Searching for the best lower bound from a fixed number of operators: one C–N σ bond and one lone pair of methylhydrazine with its C–N2 bond stretched to 2.50 Å

Methylhydrazine (CH₆N₂, SMILES CNN, with its heavy atoms numbered from the left), with its C–N2 bond stretched from 1.45 to 2.50 Å. We keep 4 electrons in 3 atom-centred combinations of RHF/cc-pVDZ orbitals, and freeze the other 22. They are 1 = sp(N2), 2 = sp(C→N2), 3 = p(N2→C).

Let a_p and b_p remove an up and a down electron from orbital p, and E_pq = a_p†a_q + b_p†b_q. Then H = Σ h_pq E_pq + ½ Σ (pq|rs) (E_pq E_rs − δ_qr E_ps) is defined by these rounded integrals, with h_pq = h_qp and (pq|rs) = (qp|rs) = (rs|pq). Any others are set to zero. That can drop small repulsion integrals, apart from their mean field, which we add to h. With that and the rounding, this H is only a model of the active space. Energies are in millihartree.
h11 = −2148, h22 = −1156, h33 = −1904, h12 = −35, h13 = −103, h23 = −71
(11|11) = 778, (11|22) = 246, (11|33) = 610, (22|22) = 570, (22|33) = 283, (33|33) = 688
(13|13) = 68, (23|23) = 8
(11|12) = 2, (11|13) = 2, (11|23) = −18, (22|12) = −4, (22|13) = 26, (22|23) = −4, (33|13) = 32, (33|23) = −12
(12|13) = −4, (13|23) = 5

E₀ is the lowest energy of this finite-basis H for 4 electrons with total spin 0. ⟨H⟩ is linear in the moments γ_pq = ⟨E_pq⟩ and Γ(pq|rs) = ⟨E_pq E_rs⟩ − δ_qr γ_ps, the spin-free one- and two-electron reduced density matrices (RDMs). As H is real, we can take the state to be real, with γ_pq = γ_qp and Γ(pq|rs) = Γ(rs|pq) = Γ(qp|sr). Minimizing ⟨H⟩ over all values of the moments that meet a chosen set of necessary conditions is a semidefinite program, and gives a lower bound (the variational 2-RDM method, or bootstrap).

Our operators are the excitations E_pq, the triplet excitations M_pq = √6 b_p†a_q, the singlet pairs S_pq = b_q a_p + b_p a_q, the triplet pairs T_pq = √6 a_q a_p, the hole pairs S† and T†, and c_p = √2 a_p and c†. The square roots only clear fractions. Averaging a state over all directions of its spin leaves γ and Γ unchanged, so we always do so, for trial states too. Then γ and Γ determine the averages of our operators' products. Normal ordering gives
⟨E_pq†E_rs⟩ = δ_pr γ_qs + Γ(qp|rs)
⟨M_pq†M_rs⟩ = 3δ_pr γ_qs − Γ(qp|rs) − 2Γ(qs|rp)
⟨S_pq†S_rs⟩ = Γ(pr|qs) + Γ(ps|qr)
For holes, add 2δ_pq w_rs + 2δ_rs w_pq − δ_ps w_rq − δ_rq w_ps to each Γ(pq|rs), where w = δ − γ.

The N-representability conditions that we impose are:
- Sum rules, two for the number of electrons and one for the total spin: R = Σ γ_pp − 4, R_pq = Σ_r Γ(pq|rr) − 3γ_pq and V_pq = Σ_r Γ(pr|rq) are zero.
- Box bounds: 0 ≤ γ_pp ≤ 2, 0 ≤ Γ(pp|qq) ≤ 4, and any other γ is within ±1 and Γ within ±2.
- ⟨A†A⟩ ≥ 0 for each single operator A above.
- The square O†O has ⟨O†O⟩ ≥ 0 for every real combination O of the operators in a chosen basis, so that their moment matrix ⟨A†B⟩ is positive semidefinite. It has a block for each type of operator, and the constant 1 counts as type E. Complete blocks give the P (S, T), Q (S†, T†) and G (E, M) conditions. With only two holes, Q alone would already be exact.

This H is small enough to diagonalize, so we do that first. To make a trial state, we take the main kets of the exact lowest state, and optimize and round their amplitudes. This trial state, which we don't normalize, gives an upper bound. In its kets, pq creates the singlet pair a_p†b_q† + a_q†b_p†, and pp creates a_p†b_p†.
ψ = 100|11 23⟩ + 53|11 33⟩ + 44|11 22⟩ − 7|12 33⟩ − 4|22 33⟩ − 3|13 22⟩
Its energy is U ≈ −4754.746, and its correlation energy, counted from the determinant of its most occupied natural orbitals, is 62. The orbitals hold 1.99, 0.97 and 1.04 electrons. By the gap we mean U minus the lower bound, and by a gain or loss a rise or fall of the lower bound. We also solve with complete blocks beforehand, and use that bound and E₀ to judge our progress and decide when to stop.

We start with an empty basis. The bound is then −5341.

We may add 10 operators, and want the smallest gap. We first choose them greedily. At each step we look for single operators or small groups that would rule out the current minimizer, and shortlist them, mainly by cheap estimates that use ψ. We try each candidate by solving again, and keep the one that raises the bound most per operator. Those that we show or work through are picked afterwards: the winner, and a sample that favours large gains and violations. Choices are made before rounding, and ties or very near ties are broken arbitrarily. Gains, losses and computed bounds follow from the rounded gaps, so a very small gain or loss shows as zero. Moments, matrix entries, weights and other diagnostics are each rounded from unrounded values, so they can disagree in the last digits, or show as zero when small. Numbers are computed in floating point unless they are called proved. Proved bounds are rounded outwards, and the windows between them come from the printed numbers, as do percentages. By the minimizer we mean the optimal moments, taken near their analytic centre if they aren't unique.

The dual solution is a certificate: it writes ⟨H⟩ as the bound plus nonnegative terms, such as weighted squares. A term's slack is its value in ψ, so the slacks add up to the gap and show where the bound, or ψ, falls short. In a tight certificate, an operator's square can therefore have a large weight only if the operator nearly annihilates ψ. A certificate's split into squares isn't unique, so squares that we quote in different places can come from different splits. In tables, O combines the new operators, and perhaps some already in the basis, so that its square has a negative average at the minimizer.

Step 1. The gap is 586. We try 22 candidates, and show 9.
Terms with most slack, taking at most one from each block: 68(2 + Γ(13|13)) has 135; 60(2 − Γ(11|13)) has 117.
The off-diagonal moments that lower the minimizer's energy most, relative to ψ, are γ13 = 1 (0.05 in ψ; coefficient −206 in ⟨H⟩, counting every term with this moment), Γ(13|13) = −2 (−0.01 in ψ; coefficient 68 in ⟨H⟩) and γ12 = 1 (0.00 in ψ; coefficient −70 in ⟨H⟩).
add | O | ⟨O†O⟩ | in ψ | gain
E11, E13, E31 | E13 + 0.7 E31 − 0.6 E11 | −6.1 | 1.7 | 254
E13, E31 | E13 + 0.8 E31 | −2.6 | 0.60 | 129
M11, M31 | M11 + 0.8 M31 | −7.7 | 1.6 | 115
M13, M32 | M13 − M32 | −12 | 0.6 | 20
M23, M31, M33 | M23 − 0.8 M31 + 0.8 M33 | −23 | 2.2 | 64
M23, M32 | M23 − M32 | −12 | 2.3 | 16
S11, S23, S33 | S33 − 0.8 S23 + 0.7 S11 | −13 | 2.0 | 156
S11†, S23†, S33† | S11† + 0.9 S33† − 0.7 S23† | −14 | 1.8 | 167
S11†, S33† | S11† + S33† | −8.0 | 0.26 | 136
We keep E11, E13 and E31.

Step 2. The gap is 332. We try 22 candidates, and show 8.
Off the diagonal, the energy is lowered most by Γ(13|33) = −2 (0.06 in ψ; coefficient 64 in ⟨H⟩), γ12 = 1 (0.00 in ψ; coefficient −70 in ⟨H⟩), Γ(23|33) = 2 (0.42 in ψ; coefficient −24 in ⟨H⟩) and γ23 = 1 (0.78 in ψ; coefficient −142 in ⟨H⟩).
The minimizer has Γ(13|23) = −2 (0.02 in ψ; coefficient 10 in ⟨H⟩), γ22 = 1, γ33 = 1.07, Γ(13|31) = −1 and Γ(23|32) = 0.86. For O = E13 + 0.6 E32,
⟨O†O⟩ = [γ33 + Γ(13|31)] + 0.36[γ22 + Γ(23|32)] + 1.2Γ(13|23) = 0.07 + 0.67 − 2.40 = −1.66, against 0.67 in ψ.
Adding E32 would constrain γ12, Γ(13|23), Γ(11|23) and Γ(13|32), whose box-bound terms have slack 70 + 20 + 16 + 12 = 118. It gains 25.
Other candidates:
add | O | ⟨O†O⟩ | in ψ | gain
E23 | E13 + 0.9 E23 + 0.7 E31 | −4.2 | 1.9 | 58
E33 | E13 + 0.8 E33 | −2.4 | 0.91 | 23
M22, M23 | M23 − 0.8 M22 | −7.5 | 0.20 | 28
M23, M31, M33 | M23 − 0.9 M31 + 0.9 M33 | −27 | 2.9 | 62
S23, S33 | S33 − 0.8 S23 | −4.9 | 0.14 | 26
S13†, S33† | S13† + S33† | −8.4 | 0.36 | 23
S22†, S23† | S22† + 0.8 S23† | −5.2 | 0.12 | 32
We keep E23, which moves an electron from p(N2→C) to sp(C→N2).

Step 3. The gap is 274.2. We try 22 candidates, and show 10.
Terms with most slack: 23(2 − Γ(12|33)) has 47; the square of S22† with weight 79 has 36; 142(1 − γ23) has 32.
The minimizer has Γ(12|33) = 2 (−0.03 in ψ; coefficient 0 in ⟨H⟩), γ33 = 1.01, Γ(11|33) = 2, Γ(13|31) = −1, Γ(13|32) = 0.16, Γ(22|33) = 1.01 and Γ(23|32) = 0.97. For O = M13 + M23,
⟨O†O⟩ = [3γ33 − 2Γ(11|33) − Γ(13|31)] + [3γ33 − 2Γ(22|33) − Γ(23|32)] − 2[2Γ(12|33) + Γ(13|32)] = 0.03 + 0.04 − 8.32 = −8.25, against 0.87 in ψ.
Adding M13 and M23 would constrain Γ(12|33), whose box-bound term has slack 47. They gain 47.1.
Other candidates:
add | O | ⟨O†O⟩ | in ψ | gain
E12 | E12 − 0.8 E31 | −2.5 | 0.57 | 26.8
E21, E33 | E13 − 0.8 E21 + 0.8 E33 | −7.6 | 1.6 | 119.9
E22 | E13 − 0.8 E22 | −2.5 | 0.67 | 26.0
E22, E32, E33 | E33 + 0.9 E31 − 0.8 E32 − 0.7 E22 | −11 | 1.2 | 158.5
E32 | E23 + E32 − 0.7 E11 | −3.7 | 1.6 | 21.4
M11, M12 | M11 − M12 | −16 | <0.1 | 31.3
M11, M12, M32 | M12 − 0.8 M11 + 0.6 M32 | −20 | 0.2 | 38.8
S13, S23, S33 | S33 + 0.8 S13 − 0.7 S23 | −13 | 1.0 | 64.3
S22†, S23† | S22† + 0.8 S23† | −5.1 | 0.12 | 31.6
We keep E21 and E33. To see why E33 and E11 go together, note that E33|11 23⟩ = 0.5 E11|11 23⟩. So this ket of ψ is annihilated by E33 − 0.5 E11. Its square averages to 0.20 in ψ, against 1.3 for E33 alone. The new certificate has E33 in the square of E33 + 0.52 E13 − 0.5 E21 − 0.38 E11 − 0.2 E31 + …, with weight 23, and its cross terms with E33 supply 15 of the coefficient 64 of Γ(13|33) in ⟨H⟩.

Step 4. The gap is 154.3. We try 22 candidates, and show 12.
Terms with most slack: 83(2 − Γ(11|23)) has 36; the square of S22† with weight 71 has 32; the square of E33 − 0.63 E13 − 0.56 E23 − 0.5 E21 + … with weight 19 has 19.
(a) The minimizer has Γ(23|23) = −2 (0.19 in ψ; coefficient 8 in ⟨H⟩), γ22 = 1, γ33 = 1.10, Γ(22|22) = 0 and Γ(33|33) = 0.21. For O = S22† + S33†,
⟨O†O⟩ = [4 − 4γ22 + 2Γ(22|22)] + [4 − 4γ33 + 2Γ(33|33)] + 4Γ(23|23) = 0.00 + 0.02 − 8.00 = −7.98, against 1.5 in ψ.
Adding S22† and S33† gains 16.0.
(b) The minimizer has Γ(23|33) = 1.47 (0.42 in ψ; coefficient −24 in ⟨H⟩), γ23 = 1.00 and Γ(23|32) = 0.79. For O = E32 − E33 + 0.8 E23,
⟨O†O⟩ = [γ22 + Γ(23|32)] + [γ33 + Γ(33|33)] + 0.64[γ33 + Γ(23|32)] − 2[γ23 + Γ(23|33)] + 1.6Γ(23|23) − 1.6Γ(23|33) = 1.79 + 1.31 + 1.21 − 4.94 − 3.20 − 2.35 = −6.18, against 1.4 in ψ.
Adding E32 gains 43.0.
(c) The minimizer has Γ(12|13) = 0.26 (0.03 in ψ; coefficient −8 in ⟨H⟩), Γ(12|31) = −0.99 (−0.78 in ψ; coefficient −8 in ⟨H⟩), γ11 = 1.90 (1.99 in ψ), Γ(12|12) = 0, Γ(12|21) = −0.79 and Γ(13|31) = −1. For O = E31 − 0.8 E12 + 0.8 E21,
⟨O†O⟩ = [γ11 + Γ(13|31)] + 0.64[γ22 + Γ(12|21)] + 0.64[γ11 + Γ(12|21)] − 1.6Γ(12|13) + 1.6Γ(12|31) − 1.28Γ(12|12) = 0.90 + 0.13 + 0.71 − 0.42 − 1.58 + 0.00 = −0.26, against 0.36 in ψ.
Adding E12 gains 2.6.
Gains from other candidates: E22 → 9.2; M21 and M31 → 8.4; M22 and M32 → 4.8; M23 and M32 → 16.0; M23, M32 and M33 → 104.9; M32 and M33 → 4.7; S22 and S33 → 16.0; S11† and S33† → 9.5; S22† and S23† → 56.4.
We keep E32, which moves an electron from sp(C→N2) to p(N2→C). Note that E33|11 33⟩ = E32|11 23⟩. These kets have amplitudes 53 and 100 in ψ, so they cancel in E33 − 0.53 E32. Its square averages to 0.50 in ψ, against 1.3 for E33 alone. The new certificate has E32 in the square of E33 − 0.85 E32 − 0.12 E23 + 0.11 E13 + …, with weight 41, and its cross terms with E32 supply −69 of the coefficient −142 of γ23 in ⟨H⟩.

Steps 5 and 6, showing only what we keep:
step | gap | add | O | ⟨O†O⟩ | in ψ | gain
5 | 111.3 | 1 | E13 − 0.6 E11 + 0.5 E31 + 1.1 | −0.64 | 0.26 | 73.8
6 | 37.5 | S11†, S33† | S11† + 0.8 S33† | −0.48 | 0.16 | 8.0

With 10 operators added, the bound is −4784.29 and the gap is 29.54.

Later choices can make earlier ones redundant, so we next try swaps. We take out each of the added operators in turn, try up to 20 likely others in its place, and list the best of them. For up to seven rounds we make the best swap, unless it gains very little. After the first round, a table may show only the best swap and a random sample of the others.

Swap 1. The gap is 29.54.
Off the diagonal, the energy is lowered most by Γ(23|23) = −0.58 (0.19 in ψ; coefficient 8 in ⟨H⟩), γ12 = 0.05 (0.00 in ψ; coefficient −70 in ⟨H⟩) and γ23 = 0.797 (0.778 in ψ; coefficient −142 in ⟨H⟩).
take out | gap without it | put in | gap then
1 | 95.5 | E22 | 29.54
E11 | 146.1 | E22 | 29.54
E13 | 137.6 | E12 | 34.9
E21 | 110.0 | E12 | 29.06
E23 | 155.0 | S23† | 76.5
E31 | 38.1 | E12 | 28.81
E32 | 137.3 | S22† | 121.3
E33 | 148.2 | E22 | 29.54
S11† | 37.5 | S22† | 30.0
S33† | 37.5 | E12 | 34.5
Without E31, the minimizer has Γ(12|33) = 0.45 (−0.03 in ψ; coefficient 0 in ⟨H⟩), Γ(12|23) = −0.34 (−0.10 in ψ; coefficient 0 in ⟨H⟩), γ22 = 0.96, γ23 = 0.79, γ33 = 1.08, Γ(12|21) = −0.89, Γ(23|32) = 0.80, Γ(23|33) = 0.45 and Γ(33|33) = 0.24. For O = E12 − 0.6 E33 + 0.5 E32,
⟨O†O⟩ = [γ22 + Γ(12|21)] + 0.36[γ33 + Γ(33|33)] + 0.25[γ22 + Γ(23|32)] − 1.2Γ(12|33) + Γ(12|23) − 0.6[γ23 + Γ(23|33)] = 0.07 + 0.48 + 0.44 − 0.54 − 0.34 − 0.74 = −0.63, against 0.12 in ψ.
We swap E31 for E12.

Swap 2. The gap is 28.81.
Terms with most slack: the square of E23 + 0.9 E32 + 0.57 E11 − 3.12 + … with weight 16 has 21.
take out | gap without it | put in | gap then
1 | 89.8 | E22 | 28.81
E11 | 92.7 | E22 | 28.81
E12 | 38.1 | E31 | 29.54
E21 | 45.6 | S23† | 24.34
E33 | 151.0 | E22 | 28.81
S33† | 164.4 | E31 | 34.5
Without E21, the minimizer has Γ(12|13) = 2 (0.03 in ψ; coefficient −8 in ⟨H⟩), γ11 = 1.99, γ22 = 0.96, γ33 = 1.05, Γ(11|11) = 1.99, Γ(22|33) = 0.88 and Γ(23|32) = 0.86. For O = S11† − 0.8 S23†,
⟨O†O⟩ = [4 − 4γ11 + 2Γ(11|11)] + 0.64[2 − γ22 − γ33 + Γ(22|33) + Γ(23|32)] − 3.2Γ(12|13) = 0.02 + 1.11 − 6.40 = −5.27, against 0.93 in ψ.
We swap E21 for S23†.

Swap 3. The gap is 24.34.
take out | gap without it | put in | gap then
1 | 73.8 | E22 | 24.34
E11 | 106.8 | E22 | 24.34
E12 | 97.3 | E21 | 36.2
E13 | 211.6 | S13† | 45.3
E23 | 58.4 | S13† | 33.6
E32 | 161.5 | S22† | 32.9
E33 | 141.0 | E22 | 24.34
S11† | 175.1 | E31 | 33.0
S23† | 45.6 | E21 | 28.81
S33† | 165.2 | E31 | 34.5
These swaps would gain very little, if anything, so we stop.

A greedy search favours the blocks that it has already opened. So for each block that lacks more than 3 operators at the start, we also try filling it first, and using the others only once it stops gaining. In both stages we undo any last steps that gain little per operator. These are the operators picked, with the gap after each:
Block E first: E11, E13 and E31 → 332; E23 → 274.2; E21 and E33 → 154.3; E32 → 111.3; the constant → 37.5; E12 → 34.5.
Block M first: M13 and M31 → 457; M11 → 340; M12, M22 and M23 → 159.7; M32 → 38.4; M21 → 7.16; S11† and S33† → 0.076.
Block S first: S11 and S33 → 474; S13 → 409; S23 → 359; S22 → 318; S12 → 212.9; S13† and S33† → 150.7; S11† → 110.3; S22† → 95.0.
Block S† first: S11† and S33† → 450; S13† → 378; S23† → 341; S12† → 220.7; S22† → 0.016.
We also try a beam search, with a tighter shortlist. It extends each basis by only its most promising candidates, and keeps the best four such bases of each size, counting those with equal gaps as one. It picks these, with the gap after each: S11† and S33† → 450; S12† → 418; S13†, S22† and S23† → 0.016.

We can also work downwards, by completing blocks and then repeatedly dropping the new operators that the certificate needs least, until few enough are left:
blocks completed | new operators | gap with them all | left after pruning | gap
all | 43 | 0.016 | M12, M22, M31, M32, S11†, S12†, S13†, S22†, S23†, S33† | 0.016

The best choice that we kept is S11†, S12†, S13†, S22†, S23† and S33†, with a gap of 0.016 against the greedy 29.54. It has 2 operators in common with the greedy choice.

Completing every block, which gives all of P, Q and G, would leave a gap of 0.016. Adding the T1 and T2 conditions as well, ⟨O†O + OO†⟩ ≥ 0 for every cubic O, would leave 0.016.

For a proof in whole numbers, we take the conditions that we chose, and leave out operators or split blocks wherever that loses little. We then search for whole numbers near their sum-of-squares certificate for 4⟨H⟩, by lattice reduction and simulated annealing. Each Gram matrix Z below is given by its lower triangle. It is positive semidefinite, since in Gaussian elimination every pivot is positive, and so Σ Z_AB ⟨A†B⟩ ≥ 0.

S13†: 1378
S11†: 38 1009
S12†: 194 88 574
S33†: 98 68 10 479
S22†: 0 0 76 8 421
S23†: 94 −8 86 214 230 224
Pivots: 1378, 1008, 540, 468, 410, 0.59

Sum rules: −1758 R + 282 R11 − 188 R12 + 36 R13 + 128 R22 − 532 R23 + 780 R33 − 744 V11 − 148 V12 − 172 V13 + 170 V22 − 420 V23 − 362 V33
Subtract the averages of all these from 4⟨H⟩. For example, these coefficients of 4⟨H⟩ split as follows:
γ13: −824 = −716 (S†) − 108 (sum rules)
γ23: −568 = −2164 (S†) + 1596 (sum rules)
Γ(11|23): −144 = 388 (S†) − 532 (sum rules)
Γ(12|31): −32 = 388 (S†) − 420 (sum rules)
Γ(13|31): 272 = 1378 (S†) − 1106 (sum rules)
Γ(23|32): 32 = 224 (S†) − 192 (sum rules)
Γ(23|33): −96 = 856 (S†) − 952 (sum rules)
Every moment cancels, and the remainder is −19020.
So E₀ ≥ −19020/4. The computed bound was −4754.762, so this shorter proof gives up 0.238.

With the trial state, we have proved −4755.000 ≤ E₀ ≤ −4754.746, a window of 0.254, or 0.41% of ψ's correlation energy. Our earlier diagonalization gave E₀ ≈ −4754.762, so the lower bound is off by 0.238 and the upper by 0.016.